Sharing the field among bonds: the XYZ model in a field on an infinite chain with bonds up to third neighbours

Each site has a spin ½ with Pauli matrices X, Y, Z, and a string is a product of these. H is the sum of h over all shifts of the site numbers. Enclose the ground-state energy per site, e₀, for
  (a) h = −2X₁X₂ − Y₁Y₂ − Z₁Z₂ − 4X₁X₃ − Y₁Y₃ − Z₁Z₃ − 5X₁X₄ − 2Z₁
  (b) h = −4X₁X₂ − Y₁Y₂ − 5X₁X₃ − 2Y₁Y₃ − Z₁Z₃ − 4X₁X₄ − Y₁Y₄ − 12Z₁
  (c) h = −9X₁X₂ − 4Y₁Y₂ − 18X₁X₃ − 8Y₁Y₃ − 10X₁X₄ − 5Y₁Y₄ − Z₁Z₄ − 48Z₁
  (d) h = −5X₁X₂ − 2Y₁Y₂ − Z₁Z₂ − 5X₁X₃ + Y₁Y₃ − 4X₁X₄ − Y₁Y₄ − Z₁Z₄ − 8Z₁

Bounds are rounded outwards (lower ones down, upper ones up). Percentages come from the rounded numbers as printed.

(a) Giving each term its own lowest eigenvalue, e₀ ≥ −17. On one bond, ZZ = q = ±1 is conserved, so YY = −qXX and the second Z is q times the first. That leaves two anticommuting strings, so xXX + yYY + zZZ with fields −b and −b′ has the lowest level qz − √((x − qy)² + (b + qb′)²), listed below for q = 1 and then −1. Each site's field may be divided among its bonds so as to raise the total. Split h, up to shifts, into the left sides of
  −2X₁X₂ − Y₁Y₂ − Z₁Z₂ − (1/2)Z₁ ≥ min(−1 − √(1² + (1/2)²), 1 − √(3² + (1/2)²)) = −1 − √5/2
  −4X₁X₃ − Y₁Y₃ − Z₁Z₃ − (1/2)Z₃ ≥ min(−1 − √(3² + (1/2)²), 1 − √(5² + (1/2)²)) = −1 − √37/2
  −5X₁X₄ − (1/2)Z₁ − (1/2)Z₄ ≥ min(−√(5² + 1²), −√(5² + 0²)) = −√26
So e₀ ≥ −2 − √5/2 − √26 − √37/2 ≥ −11.2585.

For an upper bound, take these blocks side by side (unnormalized, with Z = 1 on ↑), repeated every two sites:
  7|↑⟩ + 6|↓⟩ on site 1, with ⟨X₁⟩ = 84/85, ⟨Y₁⟩ = 0, ⟨Z₁⟩ = 13/85
  7|↑⟩ + 6|↓⟩ on site 2, with ⟨X₂⟩ = 84/85, ⟨Y₂⟩ = 0, ⟨Z₂⟩ = 13/85
A term's mean is the product of its parts' means in the blocks. The terms of h and of its shift by 1 give e₀ ≤ [−2·(84/85)·(84/85) − (13/85)·(13/85) − 4·(84/85)·(84/85) − (13/85)·(13/85) − 5·(84/85)·(84/85) − 2·(13/85) − 2·(84/85)·(84/85) − (13/85)·(13/85) − 4·(84/85)·(84/85) − (13/85)·(13/85) − 5·(84/85)·(84/85) − 2·(13/85)]/2 ≤ −11.0953.

Hence −11.2585 ≤ e₀ ≤ −11.0953, a gap of 1.5% of the trial energy's depth below the spectrum's mean (at 0). A ring of 12 sites gives −11.111 (uncertified).

(b) Term by term, e₀ ≥ −30. Split h, up to shifts, into the left sides of
  −4X₁X₂ − Y₁Y₂ − 2Z₁ − 2Z₂ ≥ min(−√(3² + 4²), −√(5² + 0²)) = −5
  −5X₁X₃ − 2Y₁Y₃ − Z₁Z₃ − 2Z₁ − 2Z₃ ≥ min(−1 − √(3² + 4²), 1 − √(7² + 0²)) = −6
  −4X₁X₄ − Y₁Y₄ − 2Z₁ − 2Z₄ ≥ −5
So e₀ ≥ −16.

Both values of q tie on every bond, as these fields are tuned to make a product state exact. With ⟨Z⟩ = 1/2 and ⟨X⟩ = √3/2 on every site, ⟨h⟩ = −13·(3/4) − 1/4 − 12·(1/2) = −16. The bounds meet, so e₀ = −16.

(c) Term by term, e₀ ≥ −103. Split h, up to shifts, into the left sides of
  −9X₁X₂ − 4Y₁Y₂ − 6Z₁ − 6Z₂ ≥ min(−√(5² + 12²), −√(13² + 0²)) = −13
  −18X₁X₃ − 8Y₁Y₃ − 12Z₁ − 12Z₃ ≥ min(−√(10² + 24²), −√(26² + 0²)) = −26
  −10X₁X₄ − 5Y₁Y₄ − Z₁Z₄ − 6Z₁ − 6Z₄ ≥ min(−1 − √(5² + 12²), 1 − √(15² + 0²)) = −14
So e₀ ≥ −53.

With ⟨Z⟩ = 2/3 and ⟨X⟩ = √5/3 on every site, ⟨h⟩ = −37·(5/9) − 4/9 − 48·(2/3) = −53. The bounds meet, so e₀ = −53.

(d) Term by term, e₀ ≥ −28. Split h, up to shifts, into the left sides of
  −5X₁X₂ − 2Y₁Y₂ − Z₁Z₂ − 2Z₁ − 2Z₂ ≥ min(−1 − √(3² + 4²), 1 − √(7² + 0²)) = −6
  −5X₁X₃ + Y₁Y₃ − Z₁ − (3/2)Z₃ ≥ min(−√(6² + (5/2)²), −√(4² + (1/2)²)) = −13/2
  −4X₁X₄ − Y₁Y₄ − Z₁Z₄ − Z₁ − (1/2)Z₄ ≥ min(−1 − √(3² + (3/2)²), 1 − √(5² + (1/2)²)) = −1 − 3√5/2
So e₀ ≥ −27/2 − 3√5/2 ≥ −16.8542.

For an upper bound, take the state, repeated every two sites:
  4|↑↑⟩ + 3|↑↓⟩ + 3|↓↑⟩ + 2|↓↓⟩ on sites 1 and 2, with ⟨X₁⟩ = ⟨X₂⟩ = 18/19, ⟨Y₁⟩ = ⟨Y₂⟩ = 0, ⟨Z₁⟩ = ⟨Z₂⟩ = 6/19, ⟨X₁X₂⟩ = 17/19, ⟨Y₁Y₂⟩ = ⟨Z₁Z₂⟩ = 1/19
The terms of h and of its shift by 1 give e₀ ≤ [−5·(17/19) − 2·(1/19) − 1/19 − 5·(18/19)·(18/19) − 4·(18/19)·(18/19) − (6/19)·(6/19) − 8·(6/19) − 5·(18/19)·(18/19) − (6/19)·(6/19) − 5·(18/19)·(18/19) − 4·(18/19)·(18/19) − (6/19)·(6/19) − 8·(6/19)]/2 = −5528/361 ≤ −15.3130.

Hence −16.8542 ≤ e₀ ≤ −15.3130, a gap of 10% of the trial energy's depth below the spectrum's mean (at 0). A ring of 12 sites gives −15.363.